O(3) quantum rotors on the triangular lattice

Each site of the infinite triangular lattice has a unit vector n with 3 components, whose squared angular momentum L² has levels l(l + 1). A site has 6 neighbours.
H = ½ Σ L_i² − (2/3) Σ_⟨ij⟩ n_i·n_j.
Bound the ground-state energy per site, e.

Bounds are rounded outwards (lower ones down, upper ones up). Gaps come from the printed bounds.

Write the coupling as −2n·γn, where the matrix γ has 1/6 on bonds. Then −1 ≤ γ ≤ 1, and dropping L² gives e ≥ −2. Next give each bond the share |γ_ij| of its ends' kinetic energy. Its ground state is rotation invariant, and there it is |γ_ij| times the pendulum L² − 4 cos θ, with cos θ = n_i·n_j, which is tridiagonal on the zonal harmonics C_l, since cos θ C_l = ((l + 1)C_(l+1) + l C_(l−1))/(2l + 1). Its off-diagonal entries are negative, so putting any positive numbers in place of the C_l bounds it by the least ratio of a row's value to its C_l. Successive ratios C_l/C_(l−1) = 0.427, 0.218, 0.151, 1, 1, … give at least −1.709. The shares add up to ½ per site, so e ≥ −0.855.

Completing a square gives L_i² ≥ div F_i − F_i² for any tangent field F_i. For a matrix B = b(γ), let F_i be the part of (Bn)_i tangent to the sphere, and s = n_i·(Bn)_i. Then L_i² ≥ 2(B_ii − s) + s² − (Bn)_i², and s² − 2s ≥ −1. What is left of H is a quadratic form in unit vectors, which its extreme eigenvalue bounds, so
e ≥ tr b − 1/2 − ½ max(b² + 4γ),
with the trace taken per site and the maximum over −1 ≤ γ ≤ 1. Closed walks give tr γ² = 6/6² = 1/6, tr γ³ = 12/6³ = 1/18, tr γ⁴ = 90/6⁴, tr γ⁵ = 360/6⁵ and tr γ⁶ = 2040/6⁶, while tr γ = 0.
b = 1.74 − 1.15γ has tr b = 1.74 and b² + 4γ = 3.0276 − 0.002γ + 1.3225γ² ≤ 4.353, so e ≥ −0.937.
b = 2 − 1.14γ − 0.63γ² has tr b = 1.895 and b² + 4γ = 4 − 0.56γ − 1.2204γ² + 1.4364γ³ + 0.3969γ⁴ ≤ 4.054, so e ≥ −0.632.
b = 2.01 − 1.02γ − 0.49γ² − 0.29γ³ has tr b ≈ 1.91222 and b² + 4γ = 4.0401 − 0.1004γ − 0.9294γ² − 0.1662γ³ + 0.8317γ⁴ + 0.2842γ⁵ + 0.0841γ⁶ ≤ 4.045, so e ≥ −0.611.
The spherical model's b = √(4 − 4γ) has tr b ≥ 1.9354 by Gauss quadrature, so e ≥ −0.565, which is the spin-wave energy less 1/2.

From above, independent rotors with |ψ|² = exp(κ cos θ) have ⟨cos θ⟩ = m(κ) = coth κ − 1/κ and energy ¼κm − 2m². At κ = 3.3, m = 0.6997 and e ≤ −0.401. If |ψ|² is the distribution of the directions of correlated Gaussian vectors, the bound is only −0.271.

The table collects the lower bounds, by the degree of b. Gaps to −0.401 are relative to the best trial state's |e|, 0.401.
method | e ≥ | gap | seconds
single bonds | −0.855 | 113% | –
degree 1 | −0.937 | 134% | 0.007
degree 2 | −0.632 | 58% | 0.01
degree 3 | −0.611 | 52% | 0.01
degree 5 | −0.578 | 44% | 0.03
degree 8 | −0.569 | 42% | 0.07
square root | −0.565 | 41% | 0.09
So −0.565 ≤ e ≤ −0.401. Second-order perturbation theory gives −(3 × 4/9)/6 ≈ −0.222, above a trial state. Spin waves give −2 + 1.935 ≈ −0.07, above a trial state.

With N components, the coupling scaled as N(N − 1), and the better lower bound's gap relative to the size of the upper bound:
N | factor | e ≥ (bonds) | e ≥ (square root) | e ≤ | state | gap
2 | 1/3 | −0.298 | −0.233 | −0.153 | product | 52%
5 | 10/3 | −2.75 | −1.60 | −1.19 | product | 34%
9 | 12 | −9.66 | −5.19 | −4.09 | Gaussian | 27%
16 | 40 | −31.77 | −16.32 | −14.32 | Gaussian | 14%
32 | 496/3 | −130.23 | −65.06 | −60.94 | Gaussian | 6.8%